Lower bounds from smaller clusters, for charges (+4, −1, −1, −1, −1) of masses (∞, 10, 5, 1.5, 1) in a plane

Five point charges move in a continuous plane, with H = Σ pᵢ²/2mᵢ + Σᵢ<ⱼ qᵢqⱼ/rᵢⱼ and ħ = 1. Particles 1 to 5 have charges +4, −1, −1, −1, −1 and masses ∞, 10, 5, 1.5, 1. E is the bottom of the spectrum. Labels such as 12 name groups of particles. Bound E by splitting H.

Bounds are rounded outwards (lower ones down, upper ones up). Gaps, and percentages of them, come from the printed numbers.

If H is split into pieces, E is at least the sum of their ground energies. An attraction −g/r with kinetic energy νk²/2, where the momentum k is conjugate to the separation, has the ground energy −2g²/ν. An isolated pair has ν = 1/mᵢ + 1/mⱼ:
attracting pairs | g | ν | energy alone
12 | 4 | 0.1 | −320
13 | 4 | 0.2 | −160
14 | 4 | 2/3 | −48
15 | 4 | 1 | −32

Drop the repulsions (23, 24, 25, 34, 35, 45) and divide each particle's kinetic energy equally among its attractions. Rounded down, the pairs get ν₁₂ = 0.1; ν₁₃ = 0.2; ν₁₄ = 2/3; ν₁₅ = 1, so E ≥ −2[16/0.1 + 16/0.2 + 16/(2/3) + 16/1] = −560.0. Letting each k mix in the other particles' momenta was found to gain under 2%.

A triple can also keep part of a repulsion. Each takes a positive part of the kinetic form, which fixes its three ν (rounded here, with their shares of the isolated values; the rest of each is spent in triples that lack that pair). Its energy is at least inf (hφ)/φ for its Hamiltonian h and any φ > 0 (Barta). Here log φ is a polynomial of 255 terms in compactified distances, and Bernstein expansions verify the infimum. With optimized shares:
123: potential −3.12/r₁₂ − 3.24/r₁₃ + 1/r₂₃, with ν₁₂ = 0.07756 (78%), ν₁₃ = 0.15755 (79%), ν₂₃ = 0.23205 (77%). Its pair 12 alone would have −251.0, and the triple is above −327.70.
124: potential −0.64/r₁₂ − 1.4/r₁₄ + 1/r₂₄, with ν₁₂ = 0.01633 (16%), ν₁₄ = 0.14758 (22%), ν₂₄ = 0.15687 (20%). Its pair 12 alone would have −50.17, and the triple is above −53.06.
125: potential −0.24/r₁₂ − 1.2/r₁₅ + 1/r₂₅, with ν₁₂ = 0.006102 (6.1%), ν₁₅ = 0.149226 (15%), ν₂₅ = 0.152384 (14%). Its pair 15 alone would have −19.30, and the triple is above −20.08.
134: potential −0.44/r₁₃ − 1.88/r₁₄ + 1/r₃₄, with ν₁₃ = 0.02433 (12%), ν₁₄ = 0.34229 (51%), ν₃₄ = 0.34853 (40%). Its pair 14 alone would have −20.65, and the triple is above −21.64.
135: potential −0.32/r₁₃ − 1.36/r₁₅ + 1/r₃₅, with ν₁₃ = 0.01806 (9.0%), ν₁₅ = 0.29649 (30%), ν₃₅ = 0.29722 (25%). Its pair 15 alone would have −12.48, and the triple is above −12.74.
145: potential −0.72/r₁₄ − 1.44/r₁₅ + 1/r₄₅, with ν₁₄ = 0.1761 (26%), ν₁₅ = 0.5525 (55%), ν₄₅ = 0.6591 (40%). Its pair 15 alone would have −7.51, and the triple is above −7.72.
So E ≥ −327.70 − 53.06 − 20.08 − 21.64 − 12.74 − 7.72 ≥ −443.0.

From above, 300 correlated Gaussians give E ≤ −439.6, in ball arithmetic. Relative to that energy:
pieces | E ≥ | gap | seconds
pairs, equal shares | −560.0 | 27% | –
triples | −443.0 | 0.77% | 170
Thus −443.0 ≤ E ≤ −439.6, from the row for triples. Triples close 97% of the gap that pairs leave.

The rest is uncertified. The triples' own trial energies add up to −440.6, so up to about 71% of their gap comes from bounding them, and the rest from the splitting. With the repulsions dropped, the best triples would give about −560. In the Gaussian state the repulsion is 51.9 (23), 12.3 (24), 6.33 (25), 11.4 (34), 6.09 (35) and 4.35 (45), or 77% of the pairs' gap of 120.4. Each triple's mean in that state exceeds its bound. The last column is the loss, relative to |E|, of the best splitting without that triple and its copies.
triple | mean | excess, over all copies | loss without it
123 | −326.83 | 0.87 | 13%
124 | −52.56 | 0.50 | 3.4%
125 | −19.43 | 0.65 | 2.0%
134 | −21.21 | 0.43 | 3.0%
135 | −12.28 | 0.46 | 1.8%
145 | −7.38 | 0.34 | 1.1%

The relaxations' optimal ⟨1/r⟩, beside the Gaussian state's:
pairs | coupling | triples' optimum | Gaussians
12 | −4 | 160 | 156
13 | −4 | 67 | 67.8
14 | −4 | 13 | 12.8
15 | −4 | 6.9 | 6.43
23 | +1 | 51 | 51.9
24 | +1 | 12 | 12.3
25 | +1 | 6.6 | 6.33
34 | +1 | 11 | 11.4
35 | +1 | 6.1 | 6.09
45 | +1 | 4.0 | 4.35